Size consistency of a 2-RDM bound: the π electrons of nitrosamine with its N1–H5 bond stretched to 2.45 Å, far from one Ge–H σ bond and two unpaired electrons of the triplet [Cl][GeH] with its Cl–Ge–H angle at 135°

A. Nitrosamine (H₂N₂O, SMILES NN=O, with its heavy atoms numbered from the left), with its N1–H5 bond stretched from 1.01 to 2.45 Å. Bond lengths in Å: N1–N2 1.31; N2–O 1.22. We keep 4 electrons in 3 atom-centred combinations of RHF/6-31G* orbitals, and freeze the other 20. They are 1 = p(N1), 2 = p(N2), 3 = p(O).

B. The triplet ClGeH (SMILES [Cl][GeH]), with its Cl–Ge–H angle set to 135°. Bond lengths in Å: Ge–H 1.62. We keep 4 electrons in 4 localized ROHF/def2-SVP orbitals of the triplet, and freeze the other 46. Filled in the mean field: 4 = σ(Ge–H). Half filled: 5 = sp(Ge), 6 = p(Ge). Empty: 7 = σ*(Ge–H).

H = Σ h_pq E_pq + ½ Σ (pq|rs)(E_pq E_rs − δ_qr E_ps), where E_pq = a_p†a_q + b_p†b_q, and a and b annihilate up and down electrons. Our bounds are for this finite model, defined by these rounded integrals, with h_pq = h_qp, (pq|rs) = (qp|rs) = (rs|pq) and all others zero. All energies are in millihartree.
h11 = −1590, h22 = −1601, h33 = −1622, h44 = −1719, h55 = −1266, h66 = −1172, h77 = −1060, h12 = −129, h13 = −1, h23 = −154, h45 = −10, h47 = −29, h57 = −95
(11|11) = 691, (11|22) = 358, (11|33) = 237, (22|22) = 760, (22|33) = 389, (33|33) = 799, (44|44) = 509, (44|55) = 319, (44|66) = 316, (44|77) = 446, (55|55) = 379, (55|66) = 320, (55|77) = 319, (66|66) = 347, (66|77) = 302, (77|77) = 433
(12|12) = 5, (23|23) = 6, (45|45) = 51, (46|46) = 37, (47|47) = 92, (56|56) = 43, (57|57) = 52, (67|67) = 18
(11|12) = −4, (11|13) = 8, (11|23) = −4, (22|12) = −12, (22|13) = 1, (22|23) = −10, (33|12) = −6, (33|13) = 5, (33|23) = −7, (44|45) = −55, (44|47) = −27, (44|57) = 74, (55|45) = 36, (55|47) = 8, (55|57) = −15, (66|45) = 29, (66|47) = 39, (66|57) = −3, (77|45) = −46, (77|47) = −43, (77|57) = 56
(13|23) = −1, (45|47) = 43, (45|57) = −35, (46|56) = 28, (46|67) = 19, (47|57) = −37, (56|67) = 7

A and B are so far apart that they don't interact, but we treat them as one system, so N = 8. Does the error of a lower bound add over the two, and how cheaply can we bound the energy E of the lowest singlet to within 0.1, using no density matrix that covers a whole molecule? The variational 2-RDM (two-electron reduced density matrix) lower bound, or bootstrap, is a semidefinite program. Its unknowns are the one- and two-body moments (expectation values), and it minimizes ⟨H⟩ under conditions that the true state meets. The moments that it finds, the minimizer, need not be those of any state. They can be taken real, and averaged over spin rotations, the changes of orbitals' signs that leave H unchanged and a common phase of A's orbitals. We start with the sum rules ⟨N⟩ = 8, ⟨E_pq N⟩ = 8⟨E_pq⟩ and ⟨S²⟩ = 0, and with ⟨O†O⟩ ≥ 0 for every O that removes two electrons (the P condition), adds two (Q) or moves one (G). At each step we try further conditions, going on to larger ones, up to a limit, if none gains much. We shortlist them by their results, and from that list keep the cheapest that meets the target, or else the cheapest that gains at least two thirds as much as the best.

For orbital 1, say, α1 = a1†a1, β1 = b1†b1, α1′ = 1 − α1, n1 = E11, m1 = 2 − n1, q1 = n1 − 1, S1 is its spin, and z1, s1 and d1 project on zero, single and double occupation. A configuration lists the number of electrons in each orbital. The upper bound comes from a trial state, here the lowest singlet eigenvector, at −8397.979. Its main configurations, with their weights rounded down, are 2112200 39.7%, 2022200 23.9%, 1122200 17.1%, 1212200 10.1%, 2202200 2.6%, 2112020 1.5%. Numbers are computed in floating point unless they are called proved. Proved bounds are rounded outwards. Unproved energies and gains can be off by 1 in their last digit, as we round them so that they add up. Working uses the printed numbers, an expectation value given without working uses the unrounded moments, and a 0 may be a small number rounded.

The best way to share the electrons is A with 4 electrons and spin 0, at −4463.5477, and B with 4 electrons and spin 0, at −3934.4317. On each alone, P, Q and G leave gaps of 0.000 and 1.240, which add up to 1.240. H has no terms that link A and B, so equally good minimizers can differ in the moments that do, and a difference or violation there may cost no energy.

Step 1. P, Q and G give −8399.763, which leaves a gap of 1.784. We show a few of the moments, rounded, in units of 10⁻⁴. We mostly pick ones that differ a lot from the trial state's, or that a test below depends on.
moment | meaning | trial state | minimizer
s2 | p(N2) of A singly occupied | 6036 | 6063
z4 | σ(Ge–H) of B empty | 62 | 104
n6n7 | electrons in p(Ge) of B times electrons in σ*(Ge–H) of B | 20 | 227
q2n6 | excess electrons in p(N2) of A times electrons in p(Ge) of B | −96 | 130
S4·S5 | spin correlation of σ(Ge–H) of B and sp(Ge) of B | −68 | −50
E74² | a pair from σ(Ge–H) of B to σ*(Ge–H) of B | −1413 | −1645
E75E54 | electrons from sp(Ge) of B to σ*(Ge–H) of B and from σ(Ge–H) of B to sp(Ge) of B | −7 | 92
Against the trial state, the minimizer changes the terms of H that move no electrons by +1.72. Among the others, it saves most on moving a pair from σ(Ge–H) of B to σ*(Ge–H) of B (−2.14), then a pair from σ(Ge–H) of B to p(Ge) of B (−0.96), then an electron from σ(Ge–H) of B to σ*(Ge–H) of B (−0.82).

From the trial state to the minimizer, A's mean number of electrons goes 4.0000 → 3.9960, its variance 0.0000 → 0.0004 and its squared spin 0.0000 → 0.0038. A's energy changes by +0.314, and B's by −2.098.

To find the numbered tests, we scan thousands of simple inequalities at the minimizer, and pick a few that it breaks, favouring short ones with a large estimated gain.

Erdahl's T2 condition is ⟨O†O + OO†⟩ ≥ 0 for any sum O of products of a creator followed by two annihilators. The three-body terms cancel.
(1) This tests the amplitude for moving an electron from σ(Ge–H) of B to sp(Ge) of B with the T2 operators u = b4†a4a7, v = b5†a4a5 and w = b5†a4a7, writing (u,v) for ⟨u†v + vu†⟩.
(u,u) = ⟨α4β4′α7 + α4′β4α7′⟩ = ⟨½ m4 − z4 + ⅔ S4·S7⟩ = ½(256) − 104 + ⅔(−1) ≈ 23.3
(v,v) = ⟨α4α5β5′ + α4′α5′β5⟩ = ⟨½ m5 − z5 + ⅔ S4·S5⟩ = ½(1030) − 447 + ⅔(−50) ≈ 35
(w,w) = ⟨α4β5′α7 + α4′β5α7′⟩ = ⟨½ m4 − ¼ m4m5 − ¼ m4n7 + ¼ m5n7 + ⅓ S4·S5 + ⅓ S4·S7 + ⅓ S5·S7⟩ = ½(256) − ¼(256) − ¼(439) + ¼(404) + ⅓(−50) + ⅓(−1) + ⅓(−6) ≈ 36
(u,v) = ⟨−a7†b5†b4a5⟩ = ⟨⅙ E74m5 − ⅓ E75E54⟩ = ⅙(84) − ⅓(92) ≈ −16.7
(u,w) = ⟨b5†b4α4′ − b5†b4α7⟩ = ⟨½ E54m4 − ⅓ E54n7 − ⅙ E74E57⟩ = ½(1) − ⅓(176) − ⅙(−82) = −44.5
(v,w) = ⟨−a7†a5α4′ + a7†a5β5′⟩ = ⟨½ E75m5 − ⅙ E75m4 − ⅙ E74E45⟩ = ½(−43) − ⅙(16) − ⅙(1) ≈ −24.3
For O = u + v + w, (O,O) = 23.3 + 35 + 36 + 2(−16.7) + 2(−44.5) + 2(−24.3) ≈ −77, which is impossible. The trial state gives 1.7.

(2) The spin of sp(Ge) of B can couple to σ(Ge–H) of B only while that holds one electron, and S4·S5 is −¾ in a singlet and ¼ in a triplet. So S4·S5 ≥ −¾ s4.
⟨¾ s4 + S4·S5⟩ = ¾(48) + (−50) = −14, which is impossible. The trial state gives 3. Mixing in 14/17 ≈ 82% of the trial state would repair it, so alone it can close at most that much of the gap.

(3) X = m1 − q2 − q3, or 4 less the electrons in molecule A, takes integer values, so X² ≥ X.
⟨X⟩ = ⟨m1 − q2 − q3⟩ = 3073 − (−1101) − 4134 = 40
⟨X²⟩ = ⟨2 + m1 + 2 z1 − s2 − s3 − 2 m1q2 − 2 m1q3 + 2 q2q3⟩ = 20000 + 3073 + 2(64) − 6063 − 5322 − 2(1215) − 2(1957) + 2(−2734) = 4
⟨½X(X − 1)⟩ = ½(4) − ½(40) = −18, which is impossible. The trial state gives 0.

T2′ extends T2 by letting each of its two squares add its own single annihilators, on any of the same orbitals, to O. Braces limit O to some orbitals. Three sets in braces give the orbitals for each of O's three factors. Doublet or quartet limits O to that spin. We can ask that a few orbitals have a positive reduced density matrix, with only the electron numbers and spins that the other orbitals can complete. Its higher moments are new unknowns, shared with any other condition on those orbitals.
A condition's cost is its number of Lagrange multipliers: one for an equation or inequality, and r(r + 1)/2 for each spin block with r rows, which makes 3724 for P, Q and G. Its least eigenvalue is that of its matrix at the current minimizer, in the moments' units, with a row for each distinct product of operators. Its gain is the rise in the bound when we add it and solve again. A density matrix has a row for each allowed state. Higher moments are chosen to make the least eigenvalue as large as possible, even where kept conditions share them.
We usually include T1 or T2 on one whole molecule, drawn at random. To search for good orbitals for another condition, we estimate the gains of many choices, solve with up to three of the most promising, and list the best. Other candidates may just take the orbitals of a numbered test. In all we solve with 18 conditions, and list 10.
condition | cost | least eigenvalue | gain
(2) alone | 1 | – | 0.098
(3) alone | 1 | – | 0.177
(3) for every choice of orbitals | 35 | – | 0.177
T2 on {4,5} | 39 | −10 | 0.099
(2) for every choice of orbitals | 42 | – | 0.098
density matrix of {4,5,7} | 105 | −3.3 | 1.355
doublet T2 on {4,5,7}†{5,7}{4,5,7} | 300 | −30 | 0.624
T2 on {4,5,7}†{4,5}{4,5,7} | 345 | −38 | 0.875
T2′ on {4,6,7}†{4,5}{6,7} | 606 | −38 | 0.861
T2 on {4,5,6,7} | 2380 | −79 | 1.501
We keep the density matrix of {4,5,7}, and the gap falls to 0.429.

Step 2.
moment | meaning | trial state | minimizer
q2m5 | excess electrons in p(N2) of A times holes in sp(Ge) of B | −104 | −18
q2n6 | excess electrons in p(N2) of A times electrons in p(Ge) of B | −96 | 56
S1·S2 | spin correlation of p(N1) of A and p(N2) of A | −1362 | −1375
E74² | a pair from σ(Ge–H) of B to σ*(Ge–H) of B | −1413 | −1441
E65E76 | electrons from sp(Ge) of B to p(Ge) of B and from p(Ge) of B to σ*(Ge–H) of B | 3 | −10

A's mean number of electrons goes 4.0000 → 3.9979, its variance 0.0000 → 0.0001 and its squared spin 0.0000 → 0.0009. A's energy changes by −0.015, and B's by −0.414.

(4) This tests the amplitude for moving an electron from sp(Ge) of B to σ*(Ge–H) of B with the T2 operators u = b7†a5a7, v = b6†a6a7 and w = b7†a4a7.
(u,u) = ⟨α5α7β7′ + α5′α7′β7⟩ = ⟨½ n7 − d7 + ⅔ S5·S7⟩ = ½(295) − 141 + ⅔(−7) ≈ 1.8
(v,v) = ⟨α6β6′α7 + α6′β6α7′⟩ = ⟨½ n6 − d6 + ⅔ S6·S7⟩ = ½(885) − 436 + ⅔(0) = 6.5
(w,w) = ⟨α4α7β7′ + α4′α7′β7⟩ = ⟨½ n7 − d7 + ⅔ S4·S7⟩ = ½(295) − 141 + ⅔(−3) = 4.5
(u,v) = ⟨−a6†b7†b6a5⟩ = ⟨−⅙ E75n6 − ⅓ E65E76⟩ = −⅙(−8) − ⅓(−10) ≈ 4.7
(u,w) = ⟨a5†a4α7 − a5†a4β7⟩ = ⟨−⅙ E54n7 − ⅓ E74E57⟩ = −⅙(246) − ⅓(−115) ≈ −2.7
(v,w) = ⟨−a6†b7†b6a4⟩ = ⟨−⅙ E74n6 − ⅓ E64E76⟩ = −⅙(32) − ⅓(−22) = 2
For O = 2u − v + w, (O,O) = 4(1.8) + 6.5 + 4.5 − 4(4.7) + 4(−2.7) − 2(2) = −15.4, which is impossible. The trial state gives 1.

(5) An odd number of electrons in molecule A leaves a net spin. With Y = m1 − q2 − q3 − 1 and T = S1 + S2 + S3, Y + 2Tz is odd, so its square is at least 1, and averaging over rotations gives 3Y² + 4T² ≥ 3.
⟨Y²⟩ = ⟨3 − m1 + 2 q2 + 2 q3 + 2 z1 − s2 − s3 − 2 m1q2 − 2 m1q3 + 2 q2q3⟩ = 9960
⟨T²⟩ = ⟨¾ s1 + ¾ s2 + ¾ s3 + 2 S1·S2 + 2 S1·S3 + 2 S2·S3⟩ = 9
⟨3Y² + 4T² − 3⟩ = 3(9960) + 4(9) − 30000 = −84, which is impossible. The trial state gives 0.

T1 is like T2, but for products of three annihilators.
We solve with 17 conditions, and list 10.
condition | cost | least eigenvalue | gain
(4) alone | 1 | – | 0.012
T1 on {1,3}{2,3}{2,3} | 22 | −6.4 | 0.304
(5) for every choice of orbitals | 35 | – | 0.117
T1 on {1,2,3} | 37 | −6.5 | 0.313
T2 on {2,3} | 39 | −0.59 | 0.002
T2 on {6,7}†{7}{4,5,6} | 99 | −3.4 | 0.044
density matrix of {4,6,7} | 105 | −0.53 | 0.122
doublet T2 on {2,3}†{1,3}{1,2,3} | 136 | −6.4 | 0.234
T2 on {6,7}†{6,7}{4,5,6} | 308 | −8.2 | 0.059
T2 on {4,5,6,7} | 2380 | −17 | 0.181
We keep T1 on {1,3}{2,3}{2,3}, and the gap falls to 0.125.

Step 3. The unit is now 10⁻⁵.
moment | meaning | trial state | minimizer
m4n6 | holes in σ(Ge–H) of B times electrons in p(Ge) of B | 1511 | 1576
m4n7 | holes in σ(Ge–H) of B times electrons in σ*(Ge–H) of B | 3015 | 3071
q2m5 | excess electrons in p(N2) of A times holes in sp(Ge) of B | −1040 | 481
q2n6 | excess electrons in p(N2) of A times electrons in p(Ge) of B | −959 | 404
E74² | a pair from σ(Ge–H) of B to σ*(Ge–H) of B | −14129 | −14274

A's mean number of electrons goes 4.0000 → 3.9997, its variance 0.0000 → 0.0001 and its squared spin 0.0000 → 0.0003. A's energy changes by +0.052, and B's by −0.177.

(6) An odd number of electrons in σ(Ge–H) of B, p(Ge) of B and σ*(Ge–H) of B leaves a net spin. With Y = m4 − n6 − n7 + 1 and T = S4 + S6 + S7, Y + 2Tz is odd, so 3Y² + 4T² ≥ 3.
⟨Y²⟩ = ⟨1 + 3 m4 − n6 − n7 + 2 z4 + 2 d6 + 2 d7 − 2 m4n6 − 2 m4n7 + 2 n6n7⟩ = 100000 + 3(2211) − 8737 − 2942 + 2(640) + 2(4346) + 2(1405) − 2(1576) − 2(3071) + 2(169) = 98780
⟨T²⟩ = ⟨¾ s4 + ¾ s6 + ¾ s7 + 2 S4·S6 + 2 S4·S7 + 2 S6·S7⟩ = ¾(931) + ¾(46) + ¾(132) + 2(3) + 2(−29) + 2(−4) ≈ 772
⟨3Y² + 4T² − 3⟩ = 3(98780) + 4(772) − 300000 = −572, which is impossible. The trial state gives 0.

We solve with 13 conditions, and list 9.
condition | cost | least eigenvalue | gain
(6) alone | 1 | – | 0.012
(6) for every choice of orbitals | 35 | – | 0.012
T1 on {1,2,3} | 37 | −11 | 0.009
T2′ on {6}†{6}{4,5,7} | 111 | −60 | 0.015
T1 on {4,5,6,7} | 220 | −73 | 0.113
T2 on {6,7}†{6,7}{4,5,6} | 308 | −54 | 0.041
T2 on {5,6,7} | 423 | −46 | 0.025
doublet T2 on {4,6,7}†{4,6}{4,5,7} | 561 | −78 | 0.055
T2 on {4,5,6,7} | 2380 | −126 | 0.117
The last addition has cut the gain of T1 on {1,2,3} from 0.313 to 0.009. We keep T1 on {4,5,6,7}, and the gap falls to 0.012.

In place of our additions, the density matrices of {1,2,3} and {4,5,6,7} would treat each molecule exactly, cost 1007 and leave 0.000. Since H conserves A's number of electrons, we could also fix it with further sum rules, and take the least of the bounds for all possible numbers. For those nearest the trial state's, P, Q and G alone then give −7992.171 for 3, −8399.284 for 4 and −7878.968 for 5.

Our three additions cost 347, and meet the target. Leaving out each addition in turn would lose 0.061, 0.225 and 0.113. So the density matrix of {4,5,7}, the costliest that the target can spare, could now be dropped, which would save 105 and leave a gap of 0.073. For comparison, P, Q and G would leave 0.031 with all of T1 at a cost of 6958, or 0.000 with all of T2′ at a cost of 74781.

For the conditions that we kept, the Lagrange multipliers write H as a constant plus terms with nonnegative expectation values (a sum-of-squares certificate, too long to print). Rounding them and the trial state, checking in exact arithmetic and rounding the result outwards proves −8397.991 ≤ E ≤ −8397.979.
Evaluating the certificate in the trial state shows where the remaining gap is, rounded so as to add up: 0.001 in P, 0.008 in Q, 0.002 in G and 0.001 in the density matrix of {4,5,7}. The other conditions have under 0.001 each.